Spin conditions in density-matrix bounds: FCB with C–F at 1.5 Å, (6e, 5o)

The model geometry, chosen for the triplet, is linear, with these bond lengths in Å: B–C 1.35; C–F 1.27. From there C–F is set to 1.5 Å, the pieces moving rigidly. H is the Coulomb Hamiltonian of 6 electrons in the 5 natural orbitals of a CASSCF/cc-pVDZ solution, averaged equally over ³B₂ and ¹B₂, with 7 inner orbitals (5 a₁, 1 b₁, 1 b₂) kept full. This finite model is defined by its integrals in double precision, and its lower bounds say nothing about the continuum.

Orbitals (C2v labels; main atomic weights):
1 (b₁): π(C–F); F 2p 83%, C 2p 14%
2 (a₁): σ(C–F); F 2p 67%, C 2p 23%
3 (a₁): σ on B; B 2p 50%, B 2s 49%
4 (b₂): π(B–C); C 2p 68%, B 2p 28%
5 (a₁): σ*(C–F); C 2p 39%, F 2p 29%

The determinant Φ with occupations |22110⟩ and unpaired spins up lies at −161.7518 hartree. E is H's lowest triplet eigenvalue, in millihartree (mEh) from there, and −E will be called the correlation energy. How much does each way of imposing the spin tighten the lower bound, and can the bounds order the triplet and the singlet of this H?

Energy bounds are rounded outwards (lower ones down, upper ones up). The gaps and percentages that follow come from the printed numbers, and are rounded up where marked ≤.

⟨H⟩ is linear in the one- and two-electron density matrices (the moments), so its minimum under conditions that every state obeys is a lower bound, here certified in interval arithmetic. The minimizing moments are called the optimum. With annihilators a, occupations n = a†a and their total N, ⟨B†B⟩ ≥ 0 for any linear combination B of monomials aa (D), a†a† (Q) or a†a (G). For aaa (T1) or a†aa (T2), the three-electron terms cancel in ⟨B†B + BB†⟩ ≥ 0. T2′ is ⟨B†B + CC†⟩ ≥ 0, where C is of type a†aa and B adds single annihilators to it.

Full CI (12 ³B₂ functions) gives a state Ψ with the leading weights |22110⟩ 0.9751, |20112⟩ 0.0228, |21111⟩ 0.0012, |20211⟩ 0.0003, |02112⟩ 0.0003, |21012⟩ 0.0002 and occupations 1.999, 1.952, 1.000, 1.000, 0.048. Ψ proves E ≤ −36.549 and is numerically exact, so a lower bound's gap to that is its own slack. The lowest singlet (¹B₂, led by |22110⟩ 0.974, |20112⟩ 0.023) is at most −14.560 and the lowest quintet (⁵A₂, led by |12111⟩ 0.979, |11112⟩ 0.020) is at most 429.4.

With only ⟨X(N − 6)⟩ = 0, for X = 1 or a†a, every spin is admitted. ⟨X(S_z − 1)⟩ = 0 admits every S ≥ 1. ⟨S²⟩ = 2 on spin-averaged moments admits mixtures, such as 2/3 singlet and 1/3 quintet (2/3×0 + 1/3×6 = 2). Those trial states give 2/3×(−14.560) + 1/3×429.4 ≈ 133.4, which is above E, so this mixture does no harm. One can also fix ⟨S²⟩ together with any S_z of the triplet. In the top component, S_z = 1, which is Ψ's and has 4 ↑ and 2 ↓ electrons, ⟨S₋S₊⟩ = 2 − 1×2 = 0, so ⟨XS₊⟩ = 0 as well.

Lower bounds on E, with gaps over the correlation energy:
imposed | moments | DQG | DQG+T1 | DQG+T1+T2′ | seconds | ⟨S²⟩ at DQG
no spin | 76 | −37.607 (2.9%) | −36.637 (0.24%) | −36.550 (≤ 0.0028%) | 0.04/0.06/0.2 | 1.99
S², averaged | 76 | −37.602 (2.9%) | −36.632 (0.23%) | −36.550 (≤ 0.0028%) | 0.06/0.08/0.2 | 2.00
S_z = 1 alone | 165 | −36.550 (≤ 0.0028%) | −36.550 (≤ 0.0028%) | −36.550 (≤ 0.0028%) | 0.1/0.1/0.4 | 2.00
S², S_z = 0 | 165 | −37.259 (1.9%) | −36.614 (0.18%) | −36.550 (≤ 0.0028%) | 0.1/0.2/0.5 | 2.00
S², S_z = 1, S₊ | 165 | −36.550 (≤ 0.0028%) | −36.550 (≤ 0.0028%) | −36.550 (≤ 0.0028%) | 0.1/0.1/0.4 | 2.00

The top component closes 99.9% of the averaged DQG gap. In a true triplet, the projection theorem gives that component's n↑, n↓ = n/2 ± 1/2 ⟨s·S⟩ for an orbital with occupation n and spin s. At the DQG optima (uncertified):
orbital | n↑, n↓ in Ψ | top component | averaged n | averaged ⟨s·S⟩ | implied n↑, n↓
1 | 1.000, 1.000 | 1.000, 1.000 | 1.999 | 0.001 | 1.000, 0.999
2 | 0.977, 0.976 | 0.977, 0.976 | 1.950 | 0.001 | 0.976, 0.975
3 | 1.000, 0.000 | 1.000, 0.000 | 1.001 | 0.979 | 0.990, 0.011
4 | 0.999, 0.001 | 0.999, 0.001 | 1.000 | 1.018 | 1.009, −0.009
5 | 0.025, 0.023 | 0.025, 0.023 | 0.050 | 0.001 | 0.026, 0.025
No triplet has n₄↑ = 1.009 or n₄↓ = −0.009.

With averaged moments, the DQG optimum violates T1, for example on orbitals 2 [σ(C–F)], 3 [σ on B] and 5 [σ*(C–F)]. For B = a₅↑a₃↑a₂↑ (braces are anticommutators), {B†, B} = n₂↑n₃↑n₅↑ + (1−n₂↑)(1−n₃↑)(1−n₅↑) = 1 − n₂↑ − n₃↑ − n₅↑ + n₂↑n₃↑ + n₂↑n₅↑ + n₃↑n₅↑ has the mean 0.001 in the averaged Ψ, but −0.006 in that optimum.

With averaged moments, the DQG optimum violates T2, for example on orbitals 2 [σ(C–F)] and 3 [σ on B]. For B = a†₂↓a₃↑a₂↑, {B†, B} = n₂↑(1−n₂↓)n₃↑ + (1−n₂↑)n₂↓(1−n₃↑) = n₂↓ − n₂↑n₂↓ + n₂↑n₃↑ − n₂↓n₃↑ has the mean 0.001 in the averaged Ψ, but −0.006 in that optimum.

The singlet is bounded with averaged moments and ⟨S²⟩ = 0. With the top component's bounds and the two trial energies, that encloses its height above the triplet.
conditions | singlet ≥ | at least | at most
DQG | −15.323 | −15.323 − (−36.549) = 21.226 | −14.560 − (−36.550) = 21.990
DQG+T1 | −14.626 | −14.626 − (−36.549) = 21.923 | −14.560 − (−36.550) = 21.990
DQG+T1+T2′ | −14.561 | −14.561 − (−36.549) = 21.988 | −14.560 − (−36.550) = 21.990
DQG proves that the triplet is the lower of the two in these orbitals, and the last rung pins the splitting to a width of 0.002, or 0.0091% of the trial energies' difference.